Quantum Max Cut on a pair of 7-rings joined through a linking site

On 15 qubits, hᵢⱼ = (1 − SWAPᵢⱼ)/2 projects on a singlet. Bound the top eigenvalue λ of Σ hᵢⱼ over the 16 edges 1–2, 1–7, 1–15, 2–3, 3–4, 4–5, 5–6, 6–7, 8–9, 8–14, 8–15, 9–10, 10–11, 11–12, 12–13, 13–14.

Bounds are rounded outwards (lower ones down, upper ones up). Percentages come from the printed bounds, and the share of λ that the matching achieves is rounded down.

Any state's score bounds λ from below. A maximum cut, {1,3,5,7,8,10,12,14} | {2,4,6,9,11,13,15}, misses 1–7, 8–14, and scores 14/2 as a product state. Singlets on the matching 1–7, 3–4, 5–6, 8–15, 9–10, 11–12, 13–14 leave 1/4 on the other edges, and score 7 + 9/4 = 9.25.

From above, a star of d edges has Σh ≤ (d+1)/2, so the positive parts of 2⟨h⟩ − 1 form a fractional matching. Its dual, yᵢ + yⱼ ≥ 1 with y = 1/2 on every vertex, gives λ ≤ (16 + 7.5)/2 = 11.75.

Squares of Hermitian operators are nonnegative, and expand by h² = h and {hᵢⱼ, hᵢₖ} = (hᵢⱼ + hᵢₖ − hⱼₖ)/2. Images are under the 8 symmetries generated by (9 14)(10 13)(11 12), (2 7)(3 6)(4 5) and (1 8)(2 9)(3 10)(4 11)(5 12)(6 13)(7 14).
  (7 − 3(h₁,₂ + h₁,₇) − 4h₁,₁₅)² = 49 − 22.5(h₁,₂ + h₁,₇) − 28h₁,₁₅ − 4.5h₂,₇ − 6(h₂,₁₅ + h₇,₁₅), weight 7, 2 images
  (4 − 2h₁,₂ − 3h₂,₃)² = 16 − 9h₁,₂ − 12h₂,₃ − 3h₁,₃, weight 4, 4 images
  (7 − 5h₂,₃ − 4h₃,₄)² = 49 − 35h₂,₃ − 30h₃,₄ − 10h₂,₄, weight 4, 4 images
  (4 − 2h₃,₄ − 3h₄,₅)² = 16 − 9h₃,₄ − 12h₄,₅ − 3h₃,₅, weight 8, 4 images
The weighted sum is ≥ 0, with constant 2×7×49 + 4×4×16 + 4×4×49 + 4×8×16 = 2238. Dropping non-edges, each coefficient of −h should reach 193:
  1–2, 1–7, 8–9, 8–14: 7×22.5 + 4×9 = 193.5
  1–15, 8–15: 7×28 = 196
  2–3, 6–7, 9–10, 13–14: 4×12 + 4×35 = 188, short by 5 each
  3–4, 5–6, 10–11, 12–13: 4×30 + 8×9 = 192, short by 1 each
  4–5, 11–12: 2×8×12 = 192, short by 1 each
Since h ≤ 1, λ ≤ (2238 + 26)/193 < 11.7306.

Diagonalization certifies 10.4931 ≤ λ ≤ 10.4932. Measured from the lower end, the stars are 12% off and these squares 12%. At level k of a hierarchy, a semidefinite program finds the best sum of squares of degree-k polynomials in Paulis or swaps:
  Pauli level 1 (26 moments): λ ≤ 14.9602, 43% off
  swap level 1 (686 moments, 0.5 s): λ ≤ 10.9350, 4.2% off
  Pauli level 2 (686 moments, 1 s): λ ≤ 10.6935, 1.9% off
  swap level 1 plus products of two edges (1688 moments, 3 s): λ ≤ 10.5123, 0.18% off

Uncertified ⟨h⟩ at swap level 1 (in brackets, the top eigenstate), for one edge of each symmetry class: 0.59 (0.51) on 1–2, 0.71 (0.69) on 1–15, 0.79 (0.86) on 2–3, 0.61 (0.46) on 3–4, 0.79 (0.90) on 4–5. The relaxation puts 31.675 on the 105 pairs within {1…15}, where a total spin ≥ 1/2 allows (15 − 1)(15 + 3)/8 = 31.5. That constraint alone gains almost nothing.

Total spin 15/2 scores 0. For each lower total spin S, the top eigenvalue, and its bound from swap level 1 with ⟨hS²⟩ = S(S+1)⟨h⟩ imposed:
  S = 13/2, irrep [14,1], dimension 15 − 1 = 14: x/2 ≈ 2.326, where x³ − 7x² + 12x − 5 = 0; bound 2.364
  S = 11/2, irrep [13,2], dimension 105 − 15 = 90: 4.368; bound 4.666
  S = 9/2, irrep [12,3], dimension 455 − 105 = 350: 6.125; bound 6.766
  S = 7/2, irrep [11,4], dimension 1365 − 455 = 910: 7.871; bound 8.506
  S = 5/2, irrep [10,5], dimension 3003 − 1365 = 1638: 9.049; bound 9.802
  S = 3/2, irrep [9,6], dimension 5005 − 3003 = 2002: 10.201; bound 10.630
  S = 1/2, irrep [8,7], dimension 6435 − 5005 = 1430: 10.493; bound 10.932
Only S = 1/2 and 3/2 have bounds reaching λ.

By the printed squares alone, the matching achieves 9.25/11.7306 ≥ 78.8% of λ. With an integral matching the star formula would read (16 + 7)/2 = 11.5, which the squares miss but diagonalization confirms.